The fourth heavy-hole miniband of a Ge/SiGe superlattice with eight layers in 28 nm

At zero in-plane momentum, a heavy hole's envelope u(z) has H = −(d/dz) p (d/dz) + V, with p = (38.1/m) meV nm² for a relative mass m. These model layers repeat without end:

layer | material | d (nm) | V (meV) | m
1 | Si0.3Ge0.7 | 2 | 210 | 0.22
2 | Ge | 7 | 0 | 0.2
3 | Si0.3Ge0.7 | 2 | 210 | 0.22
4 | Ge | 5 | 0 | 0.2
5 | Si0.3Ge0.7 | 2 | 210 | 0.22
6 | Ge | 5 | 0 | 0.2
7 | Si0.3Ge0.7 | 1 | 210 | 0.22
8 | Ge | 4 | 0 | 0.2

Enclose miniband 4 for all Bloch vectors, in meV.

All bounds are rounded outwards (lower ones down, upper ones up). Widths, gaps and percentages come from the printed bounds.

A free (Neumann) cut lets u jump, so it can only lower the levels. A hard (Dirichlet) one forces u = 0, and can only raise them. Neither leaves any dependence on the Bloch vector. Cutting all eight interfaces leaves boxes with levels V + p(jπ/d)², from j = 0 if free and j = 1 if hard. Here p ≈ 173.2, 190.5, 173.2, 190.5, 173.2, 190.5, 173.2, 190.5 and pπ²/d² ≈ 427, 38.4, 427, 75.2, 427, 75.2, 1709, 118. Rounded outwards, the free levels start 0, 0, 0, 0, 38 and the hard ones 39, 76, 76, 118, 154.

Cutting through the middles of layers 1, 3, 5 and 7 leaves four wells.

between layers | lowest free levels ≥ | lowest hard levels ≤
1 and 3 | 20.66, 80.35 | 25.40, 101.33
3 and 5 | 32.85, 124.23 | 43.09, 171.29
5 and 7 | 28.33, 117.04 | 47.32, 188.68
7 and 1 | 37.04, 153.53 | 66.82, 265.76

Sorted, these put miniband 4 in [37.04, 66.82] and miniband 5 above 80.35, which proves a gap between them.

Each level is certified by a count. A layer's solution with end values u and w gives ⟨H − E⟩ = a(u² + w²) − 2buw, where q = √(|E − V|/p), a = pq cot qd and b = pq/sin qd (hyperbolic if E < V). Adding these forms gives an exact Schur complement, a cyclic matrix in which neighbouring interfaces couple by −b (the last by +b if u is antiperiodic). So the levels below E number Σ ⌊qd/π⌋, over layers with E > V, plus that matrix's negative pivots (Wittrick–Williams).

By Floquet theory the bottom of miniband 4 is the fourth antiperiodic level. At E = 53.88, with p and q unrounded in the later columns:

layer | E − V | q | qd | a | b
1 | −156.12 | 0.9495 | 1.899 | 171.9715 | 50.3691
2 | 53.88 | 0.5318 | 3.723 | 154.2441 | −184.5410
3 | −156.12 | 0.9495 | 1.899 | 171.9715 | 50.3691
4 | 53.88 | 0.5318 | 2.659 | −193.4284 | 218.3545
5 | −156.12 | 0.9495 | 1.899 | 171.9715 | 50.3691
6 | 53.88 | 0.5318 | 2.659 | −193.4284 | 218.3545
7 | −156.12 | 0.9495 | 0.949 | 222.3406 | 149.6603
8 | 53.88 | 0.5318 | 2.127 | −63.0235 | 119.3151

From the interface before layer 1, the diagonal is 108.9480, 326.2156, 326.2156, −21.4569, −21.4569, −21.4569, 28.9122, 159.3171 and the corner entry 119.3151. These rounded entries have pivots 109, 303, 214, −33.3, 1409, −23.3, 2079, 0.015, of the same signs as the exact ones, so the count is 1 + 2 = 3 and the bottom is above 53.88.

The top of miniband 4 is the fourth periodic level. At E = 54.12:

layer | E − V | q | qd | a | b
1 | −155.88 | 0.9487 | 1.897 | 171.862 | 50.407
2 | 54.12 | 0.5330 | 3.731 | 151.832 | −182.655
3 | −155.88 | 0.9487 | 1.897 | 171.862 | 50.407
4 | 54.12 | 0.5330 | 2.665 | −196.681 | 221.344
5 | −155.88 | 0.9487 | 1.897 | 171.862 | 50.407
6 | 54.12 | 0.5330 | 2.665 | −196.681 | 221.344
7 | −155.88 | 0.9487 | 0.949 | 222.269 | 149.693
8 | 54.12 | 0.5330 | 2.132 | −63.832 | 119.935

From the interface before layer 1, the diagonal is 108.030, 323.694, 323.694, −24.819, −24.819, −24.819, 25.588, 158.437 and the corner entry −119.935. These rounded entries have pivots 108, 300, 213, −36.8, 1307, −26.8, 1856, −0.21, of the same signs as the exact ones, so the count is 1 + 3 = 4 and the top is below 54.12.

Bisecting on the same count gives the levels for each choice of cut:

cut at | bottom ≥ | top ≤ | excess over the last row's width | time
every interface | 0 | 118 | 5.1×10⁴% | –
every barrier | 37.04 | 66.82 | 1.3×10⁴% | 0.6 s
middle of layer 1 only | 50.93 | 57.76 | 2857% | 93 ms on average
middle of layer 2 only | 38.7 | 89.4 | 2.2×10⁴% | –
middle of layer 3 only | 53.877 | 54.112 | 1.7% | –
middle of layer 4 only | 38.8 | 89.1 | 2.2×10⁴% | –
middle of layer 5 only | 52.86 | 54.98 | 818% | –
middle of layer 6 only | 41.3 | 89.8 | 2.1×10⁴% | –
middle of layer 7 only | 40.0 | 60.5 | 8774% | –
middle of layer 8 only | 50.4 | 89.0 | 1.7×10⁴% | –
no cut | 53.880 | 54.111 | – | 82 ms

The free cut in layer 7 loses about 14 at the bottom. Adding γu² just after it and subtracting γu² just before it changes nothing in the uncut crystal, but makes the bound 50.540 at γ = 160, 53.851 at γ = 320 and 48.575 at γ = 630 meV nm. These γ are chosen from the uncut crystal's edge state, as about half, once and twice its p(du/dz)/u ≈ 317 there.

With no cut, the bottom is also at most 53.881 and the top at least 54.110, so the width lies in [0.229, 0.231]. Miniband 3 ends in [38.562, 38.563], so the gap below lies in [15.317, 15.319]. Miniband 5 starts in [89.799, 89.800], so the gap above lies in [35.688, 35.690].